A ring of 22 squares around 1/4 of a flux quantum

· · · A B C ·
· · D E F G ·
H I J K ○ L M
N O P Q R S T
U V · · · · ·

A flux f = 1/4 threads the hole ○, and the lettered unit squares are field-free, with Neumann walls. Bound the lowest eigenvalue λ₁ of the continuum magnetic Laplacian.

Bounds, including those on the difference between two levels, are rounded outwards (lower ones down, upper ones up). Gaps and that difference come from the printed bounds.

For an upper bound, let ψ have constant modulus, and let its phase change only across the strips from the hole to the outside: R of length 1; BF and LM of length 2; HIJK of length 4. They add like resistors, to Σ1/length = 9/4, so λ₁ ≤ (π/2)²/(22×9/4) ≤ 0.0499.

From below, split ψ into its means on the squares and a remainder, which costs at least π². That gives 1/λ₁ ≤ 1/a + 1/π², where a is the lowest level of the squares' graph Laplacian, with the phase π/2 on QR. Less 0.0163, that matrix has these Gaussian pivots:

square | neighbours | diagonal | pivot
A | B E | 1.9837 | 1.984
B | A C F | 2.9837 | 2.480
C | B G | 1.9837 | 1.580
D | E J | 1.9837 | 1.984
E | A D F K | 3.9837 | 2.847
F | B E G | 2.9837 | 1.924
G | C F L | 2.9837 | 1.451
H | I N | 1.9837 | 1.984
I | H J O | 2.9837 | 2.480
J | D I K P | 3.9837 | 2.940
K | E J Q | 2.9837 | 1.901
L | G M S | 2.9837 | 2.245
M | L T | 1.9837 | 1.538
N | H O U | 2.9837 | 2.359
O | I N P V | 3.9837 | 2.856
P | J O Q | 2.9837 | 2.009
Q | K P R | 2.9837 | 1.609
R | Q S | 1.9837 | 1.362
S | L R T | 2.9837 | 1.655
T | M S | 1.9837 | 0.307
U | N V | 1.9837 | 1.349
V | O U | 1.9837 | 0.0015

All 22 are positive, so a > 0.0163 and λ₁ ≥ 0.0162. On Crouzeix–Raviart triangles of diameter h:

h | edges | Liu's bound | linear Ritz | gap/Ritz | time
1 | 146 | 0.0178 | 0.0231 | 23% | 10 ms
1/2 | 556 | 0.0192 | 0.0214 | 10% | 30 ms
1/4 | 2168 | 0.01984 | 0.02069 | 4.1% | 50 ms
1/8 | 8560 | 0.02009 | 0.02043 | 1.7% | 0.2 s

Given Liu's bound on a higher level, Lehmann–Goerisch with quartic elements encloses two.

f | graph bound | given | λ₁ | λ₂ | strips' bound
1/12 | 0.00192 | λ₃ ≥ 0.407 | 0.002414 to 0.002415 | 0.1641 to 0.1642 | π²/1782 ≤ 0.00554
1/6 | 0.00757 | λ₃ ≥ 0.391 | 0.009425 to 0.009426 | 0.1597 to 0.1598 | 2π²/891 ≤ 0.0222
1/4 | 0.0162 | λ₃ ≥ 0.372 | 0.02025 to 0.02027 | 0.1524 to 0.1525 | π²/198 ≤ 0.0499
1/3 | 0.0270 | λ₃ ≥ 0.355 | 0.03329 to 0.03330 | 0.1426 to 0.1427 | 8π²/891 ≤ 0.0887
5/12 | 0.0370 | λ₃ ≥ 0.343 | 0.04529 to 0.04530 | 0.1328 to 0.1329 | 25π²/1782 ≤ 0.139
1/2 | 0.0416 | λ₃ ≥ 0.339 | 0.05060 to 0.05061 | 0.1282 to 0.1284 | 2π²/99 ≤ 0.200

At f = 1/2 they avoid crossing by 0.0775 to 0.0778, and the lower quartic state has these probabilities, in percent and uncertified:

   ·    ·    ·  3.7  2.9  2.2    ·
   ·    ·  5.4  4.1  2.6  1.3    ·
 9.4  8.1  6.1  4.4    ○  0.2  0.1
 9.7  8.6  6.4  3.8  1.2  0.1 <0.1
10.1  9.6    ·    ·    ·    ·    ·